Relaxation rate of a birth–death process with inflow

A count n = 0, 1, 2, … rises by one at rate b(n) = 8 (inflow) and falls by one at rate d(n) = 0.25n(n + 2) + 16n²/(n² + 4) (recombination with an excess partner + sigmoidal predation). Bound the generator's gap Δ, with no cut-off on n.

Bounds are rounded outwards (lower ones down, upper ones up), and the constant B in Hardy's inequality is rounded up. Percentages come from the printed bounds.

For any observable f, the differences f(n+1) − f(n) decay under a tridiagonal matrix whose row n is −d(n), a(n) = b(n) + d(n+1), −b(n+1). Constants drop out, so its lowest level is Δ. A positive trial vector with successive ratios v(n) gives Chen's Barta-type bound Δ ≥ inf κ(n), κ = a(n) − d(n)/v(n−1) − b(n+1)v(n).
With v = 1, κ = (2n⁵ + 7n⁴ + 24n³ + 43n² + 576n + 316)/[4(n² + 2n + 5)(n² + 4)], and runs 3.95, 6.05, 251/52, 3.97, 3.74, 3.86, 4.14, …. Its least value is at n = 4, so Δ ≥ 3.74.

From π(n+1)/π(n) = b(n)/d(n+1), the equilibrium π runs 0.165, 0.333, 0.267, 0.144, 0.061, 0.022, 0.0066, …, with median 2. Hardy's inequality gives Δ ≥ 1/(4B), where B is the largest product of a tail's probability and the resistance Σ1/(πb) between it and the median. From the unrounded π, the largest on each side are 0.498 × 0.375 for n ≤ 1 and 0.0917 × 1.34 for n ≥ 4. So Δ ≥ 1/(4 × 0.187) ≥ 1.33.

To force κ ≥ x, take p(n) = b(n+1)v(n) from the pivots p(n) = a(n) − x − b(n)d(n)/p(n−1):
n | b | d | a | p at x = 4.7, rounded down | at 4.9, up
0 | 8 | 0 | 11.95 | 7.25 | 7.05
1 | 8 | 3.95 | 18 | 8.94 | 8.62
2 | 8 | 10 | 1187/52 | 9.17 | 8.65
3 | 8 | 771/52 | 26.8 | 9.16 | 8.19
4 | 8 | 18.8 | 3543/116 | 9.42 | 7.28
5 | 8 | 2615/116 | 34.4 | 10.5 | 4.73
6 | 8 | 26.4 | 8171/212 | – | −11
As p(5) ≥ (5/4)b(6), continue with v = 5/4. Then κ(6 + j) − 4.7 ≥ (j⁶ + 50j⁵ + 938j⁴ + 8838j³ + 44401j² + 113244j + 115432)/[20(j² + 12j + 40)(j² + 14j + 53)] ≥ 0, so Δ ≥ 4.7. The pivot −11 shows that a finite block has a level at or below 4.9, so Δ ≤ 4.9.

The same two tests, with x optimized:
pivots kept | tail v | Δ ≥ | Δ ≤ | width over the best upper bound | seconds
2 | 9/8 | 4.62 | 8.60 | 83% | 0.2
3 | 8/7 | 4.68 | 6.83 | 45% | 0.2
5 | 11/10 | 4.766 | 5.26 | 10% | 0.2
7 | 51/50 | 4.7998 | 4.861 | 1.3% | 0.2
9 | 1 | 4.80089 | 4.8050 | 0.086% | 0.2
10 | 1 | 4.80096 | 4.80178 | 0.017% | 0.2
12 | 1 | 4.80099 | 4.80102 | <0.001% | 0.2

So 4.80099 ≤ Δ ≤ 4.80102, a width of under 0.001% of the upper bound. Hardy reaches 28% of that bound, and v = 1 reaches 78%. The test function n has ⟨b⟩/Var n ≈ 8.000/1.657, about 1.01 times that bound (uncertified).